Two-electron density-matrix bounds for ClBO with O–B–Cl at 120°, (8e, 8o)

The model geometry is linear, with these bond lengths in Å: B–O 1.20; B–Cl 1.69. From there the angle O–B–Cl is set to 120°. H is the Coulomb Hamiltonian of 8 electrons in the 8 natural orbitals of a ¹A′ CASSCF/def2-SVP solution, with 11 inner orbitals (9 a′, 2 a″) kept full. This finite model is defined by its integrals in double precision, and its lower bounds say nothing about the continuum.

Orbitals (Cs labels; main atomic weights):
1 (a′): σ(B–O, B–Cl); O 2p 39%, Cl 3p 32%
2 (a′): σ(B–O, B–Cl); Cl 3p 34%, O 2p 34%
3 (a″): π(B–O); O 2p 77%, B 2p 21%
4 (a′): in-plane π(B–O); O 2p 68%, B 2p 20%
5 (a′): in-plane π*(B–O); B 2p 44%, O 2p 26%
6 (a″): π*(B–O); B 2p 62%, O 2p 20%, non-valence 14%
7 (a′): σ*(B–O); B 2p 25%, B 2s 22%, O 2s 13%, non-valence 28%
8 (a′): σ*(B–Cl); B 2p 38%, Cl 3p 26%, non-valence 11%

The determinant Φ with occupations |22220000⟩ lies at −558.8312 hartree. E is H's lowest singlet eigenvalue, in millihartree (mEh) from there, and −E will be called the correlation energy. How closely does each positivity condition bound E, and what does it forbid?

Energy bounds are rounded outwards (lower ones down, upper ones up). The gaps and percentages that follow come from the printed numbers, and are rounded down where marked ≥.

⟨H⟩ is linear in the one- and two-electron density matrices (the moments), so its minimum under conditions that every state obeys is a lower bound, here certified in interval arithmetic. The minimizing moments are called the optimum. With annihilators a, occupations n = a†a and their total N, ⟨B†B⟩ ≥ 0 for any linear combination B of monomials aa (D), a†a† (Q) or a†a (G). For aaa (T1) or a†aa (T2), the three-electron terms cancel in ⟨B†B + BB†⟩ ≥ 0. The moments are spin-invariant, and obey the sum rules ⟨X(N − 8)⟩ = ⟨XS_z⟩ = 0 for X = 1 or a†a. So the 8 electrons form 10 singlet and 18 triplet pairs, as do the 8 holes. The 616 distinct moments fill blocks of these sizes.
operators | A′ | A″
D, Q, spin 0 | 24 | 12
D, Q, spin 1 | 16 | 12
G, spin 0 | 40 | 24
G, spin 1 | 40 | 24
T1, spin 1/2 | 94 | 74
T1, spin 3/2 | 26 | 30
T2, spin 1/2 | 288 | 224
T2, spin 3/2 | 120 | 104

H couples Φ by V = 173 mEh to a function with occupations |22202000⟩ that lies Δ = 914 above it, so those two alone reach about Δ/2 − √(V² + Δ²/4) = −32. Full CI (924 ¹A′ functions) gives a state Ψ with the leading weights |22220000⟩ 0.932, |22202000⟩ 0.018, |22111100⟩ 0.014, |22020200⟩ 0.0082, |21211010⟩ 0.0032, |21120110⟩ 0.0030 and occupations 1.984, 1.978, 1.958, 1.938, 0.065, 0.042, 0.019, 0.016. Ψ proves E ≤ −136.592 and is numerically exact, so a lower bound's gap to that is its own slack. Among cheaper upper bounds, CISD (87 functions) gives −127.2, CISDT (299 functions) gives −128.6 and CISDTQ (625 functions) gives −136.25.

In the ladder, Pauli caps each spin orbital at one electron. An eigenvalue is the least value of a condition's mean square over B with coefficients of norm 1, and the last column has those below −10⁻⁵ of the next two conditions, at each optimum.
conditions | E ≥ | gap | gap over −E | seconds | eigenvalues
D | −5366 | 5229.408 | 3828% | 0.1 | Q −3.0, G −12
D+Pauli | −3788 | 3651.408 | 2673% | 0.09 | Q −1.0, G −6.0
DQ | −789 | 652.408 | 478% | 0.1 | G −1.3, T1 −0.28
DG | −149.75 | 13.158 | 9.6% | 0.2 | Q −0.032, T1 −0.028
DQG | −145.59 | 8.998 | 6.6% | 0.2 | T1 −0.0051, T2 −0.0067
DQG+T1 | −140.72 | 4.128 | 3.0% | 0.5 | T2 −0.0020
DQG+T2 | −137.227 | 0.635 | 0.46% | 3.6 | –
DQG+T1+T2 | −137.227 | 0.635 | 0.46% | 3.9 | –

D alone lets orbital 2 [σ(B–O, B–Cl)] hold 3.74 electrons, and Pauli closes 30% of the D gap.

The D+Pauli optimum violates Q, for example on orbitals 1, 2 [σ(B–O, B–Cl)] and 4 [in-plane π(B–O)]. Take B₁ = a†₁↑a†₄↑ and B₂ = a†₁↑a†₂↑.
rounded mean of | Ψ | D+Pauli
B₁†B₁ = (1−n₁↑)(1−n₄↑) = 1 − n₁↑ − n₄↑ + n₁↑n₄↑ | 0.001 | 0.458
B₂†B₂ = (1−n₁↑)(1−n₂↑) = 1 − n₁↑ − n₂↑ + n₁↑n₂↑ | 0.000 | 0.019
B₁†B₂ = −(1 − n₁↑)a†₂↑a₄↑ | 0.000 | −1.060
In the last column the cross term's size exceeds the Cauchy–Schwarz limit √(0.458×0.019) = 0.093. For B = B₁ + B₂, ⟨B†B⟩ = 0.458 + 0.019 − 2×1.060 = −1.643, against 0.001 in Ψ. In all, Q closes 82% of the D+Pauli gap. Imposing this 2×2 block alone gives E ≥ −3756, or 1.1% of the gain from Q. All of Q on these 3 orbitals gives E ≥ −2916, or 29% of that gain.

The DQ optimum violates G, for example on orbitals 3 [π(B–O)], 4 [in-plane π(B–O)], 5 [in-plane π*(B–O)] and 6 [π*(B–O)]. Take B₁ = a†₅↑a₄↑, B₂ = a†₅↓a₄↓ and B₃ = a†₃↑a₆↑.
rounded mean of | Ψ | DQ
B₁†B₁ = n₄↑(1−n₅↑) = n₄↑ − n₄↑n₅↑ | 0.965 | 0.842
B₂†B₂ = n₄↓(1−n₅↓) = n₄↓ − n₄↓n₅↓ | 0.965 | 0.842
B₃†B₃ = (1−n₃↑)n₆↑ = n₆↑ − n₃↑n₆↑ | 0.019 | 0.130
B₁†B₂ = a†₄↑a₅↑a†₅↓a₄↓ = −a†₄↑a†₅↓a₅↑a₄↓ | 0.009 | 0.006
B₁†B₃ = a†₄↑a₅↑a†₃↑a₆↑ = −a†₃↑a†₄↑a₆↑a₅↑ | 0.045 | 0.352
B₂†B₃ = a†₄↓a₅↓a†₃↑a₆↑ = −a†₃↑a†₄↓a₆↑a₅↓ | 0.070 | 0.341
For B = B₁ + B₂ − 2B₃, the last column gives ⟨B†B⟩ = 0.842 + 0.842 + 4×0.130 + 2×0.006 − 4×0.352 − 4×0.341 = −0.556, against 1.564 in Ψ. In all, G closes 99% of the DQ gap. Imposing this 3×3 block alone gives E ≥ −772, or 2.6% of the gain from G. All of G on these 4 orbitals gives E ≥ −709, or 12% of that gain.

The DG optimum violates Q, for example on orbitals 3 [π(B–O)], 4 [in-plane π(B–O)] and 5 [in-plane π*(B–O)]. Take B₁ = a†₅↑a†₅↓, B₂ = a†₄↑a†₄↓ and B₃ = a†₃↑a†₃↓.
rounded mean of | Ψ | DG
B₁†B₁ = (1−n₅↑)(1−n₅↓) = 1 − n₅↑ − n₅↓ + n₅↑n₅↓ | 0.955 | 0.950
B₂†B₂ = (1−n₄↑)(1−n₄↓) = 1 − n₄↑ − n₄↓ + n₄↑n₄↓ | 0.020 | 0.023
B₃†B₃ = (1−n₃↑)(1−n₃↓) = 1 − n₃↑ − n₃↓ + n₃↑n₃↓ | 0.010 | 0.007
B₁†B₂ = a₅↓a₅↑a†₄↑a†₄↓ = a†₄↑a†₄↓a₅↓a₅↑ | −0.134 | −0.154
B₁†B₃ = a₅↓a₅↑a†₃↑a†₃↓ = a†₃↑a†₃↓a₅↓a₅↑ | −0.016 | −0.033
B₂†B₃ = a₄↓a₄↑a†₃↑a†₃↓ = a†₃↑a†₃↓a₄↓a₄↑ | 0.004 | −0.007
For B = B₁ + 4B₂ + 3B₃, the last column gives ⟨B†B⟩ = 0.950 + 16×0.023 + 9×0.007 − 8×0.154 − 6×0.033 − 24×0.007 = −0.217, against 0.293 in Ψ. In all, Q closes 32% of the DG gap. Imposing this 3×3 block alone gives E ≥ −149.42, or 7.9% of the gain from Q. All of Q on these 3 orbitals gives E ≥ −149.35, or 9.6% of that gain.

The DQG optimum violates T1, for example on orbitals 1, 2 [σ(B–O, B–Cl)], 5 [in-plane π*(B–O)] and 8 [σ*(B–Cl)]. Take B₁ = a₈↑a₅↑a₂↑ and B₂ = a₈↑a₅↑a₁↑ (braces are anticommutators).
rounded mean of | Ψ | DQG
{B₁†, B₁} = n₂↑n₅↑n₈↑ + (1−n₂↑)(1−n₅↑)(1−n₈↑) = 1 − n₂↑ − n₅↑ − n₈↑ + n₂↑n₅↑ + n₂↑n₈↑ + n₅↑n₈↑ | 0.0041 | 0.0024
{B₂†, B₂} = n₁↑n₅↑n₈↑ + (1−n₁↑)(1−n₅↑)(1−n₈↑) | 0.0038 | 0.0023
{B₁†, B₂} = [n₅↑n₈↑ − (1−n₅↑)(1−n₈↑)]a†₂↑a₁↑ = −(1 − n₅↑ − n₈↑)a†₂↑a₁↑ | 0.0038 | 0.0040
In the last column the cross term's size exceeds the Cauchy–Schwarz limit √(0.0024×0.0023) = 0.0023. For B = B₁ − B₂, ⟨B†B + BB†⟩ = 0.0024 + 0.0023 − 2×0.0040 = −0.0033, against 0.0003 in Ψ. In all, T1 closes 54% of the DQG gap. Imposing this 2×2 block alone gives E ≥ −145.39, or 4.1% of the gain from T1. All of T1 on these 4 orbitals gives E ≥ −145.37, or 4.5% of that gain.

The DQG optimum violates T2, for example on orbitals 1, 2 [σ(B–O, B–Cl)], 6 [π*(B–O)] and 7 [σ*(B–O)]. Take B₁ = a†₆↓a₇↑a₁↑ and B₂ = a†₆↓a₇↑a₂↑.
rounded mean of | Ψ | DQG
{B₁†, B₁} = n₁↑(1−n₆↓)n₇↑ + (1−n₁↑)n₆↓(1−n₇↑) = n₆↓ − n₁↑n₆↓ + n₁↑n₇↑ − n₆↓n₇↑ | 0.0042 | 0.0042
{B₂†, B₂} = n₂↑(1−n₆↓)n₇↑ + (1−n₂↑)n₆↓(1−n₇↑) | 0.0034 | 0.0015
{B₁†, B₂} = [(1−n₆↓)n₇↑ − n₆↓(1−n₇↑)]a†₁↑a₂↑ = −(n₆↓ − n₇↑)a†₁↑a₂↑ | −0.0031 | −0.0037
In the last column the cross term's size exceeds the Cauchy–Schwarz limit √(0.0042×0.0015) = 0.0025. For B = B₁ + B₂, ⟨B†B + BB†⟩ = 0.0042 + 0.0015 − 2×0.0037 = −0.0017, against 0.0014 in Ψ. In all, T2 closes 93% of the DQG gap. Imposing this 2×2 block alone gives E ≥ −145.55, or 0.5% of the gain from T2. All of T2 on these 4 orbitals gives E ≥ −145.51, or 1.0% of that gain.

T2 closes 85% of the DQG+T1 gap. Its eigenvalue −0.0020 at that optimum belongs to B = 0.35 n₅↑a₄↑ + 0.27 a†₅↓a₅↑a₄↓ + 0.23 a†₅↑a₈↑a₄↑ − 0.22 a†₃↑a₆↑a₄↑ + 0.19 n₆↓a₅↑ + …

The optima's moments, here and above, are uncertified. In this selection, n with no arrow counts both spins, and S is an orbital's spin.
rounded mean of | Ψ | DQG+T1+T2 | DQG+T1 | DQG | DQ
n₁ | 1.984 | 1.984 | 1.983 | 1.981 | 1.834
n₂ | 1.978 | 1.978 | 1.977 | 1.976 | 1.771
n₃ | 1.958 | 1.957 | 1.954 | 1.952 | 1.736
n₄ | 1.938 | 1.937 | 1.933 | 1.927 | 1.722
n₅ | 0.065 | 0.066 | 0.072 | 0.078 | 0.311
n₆ | 0.042 | 0.043 | 0.045 | 0.046 | 0.261
n₇ | 0.019 | 0.019 | 0.020 | 0.020 | 0.218
n₈ | 0.016 | 0.016 | 0.017 | 0.019 | 0.148
a†₅↑a†₅↓a₄↓a₄↑ | −0.134 | −0.135 | −0.141 | −0.151 | −0.328
a†₆↑a†₆↓a₃↓a₃↑ | −0.093 | −0.095 | −0.098 | −0.096 | −0.339
a†₈↑a†₈↓a₂↓a₂↑ | −0.044 | −0.045 | −0.045 | −0.052 | −0.106
S₃·S₆ | −0.014 | −0.013 | −0.015 | −0.014 | −0.010
S₄·S₅ | −0.013 | −0.012 | −0.013 | −0.012 | −0.009

So −137.227 ≤ E ≤ −136.592. CISD provably holds at least 127.2/145.59 ≥ 87.3% of the correlation energy by DQG, and 127.2/137.227 ≥ 92.6% by DQG+T1+T2.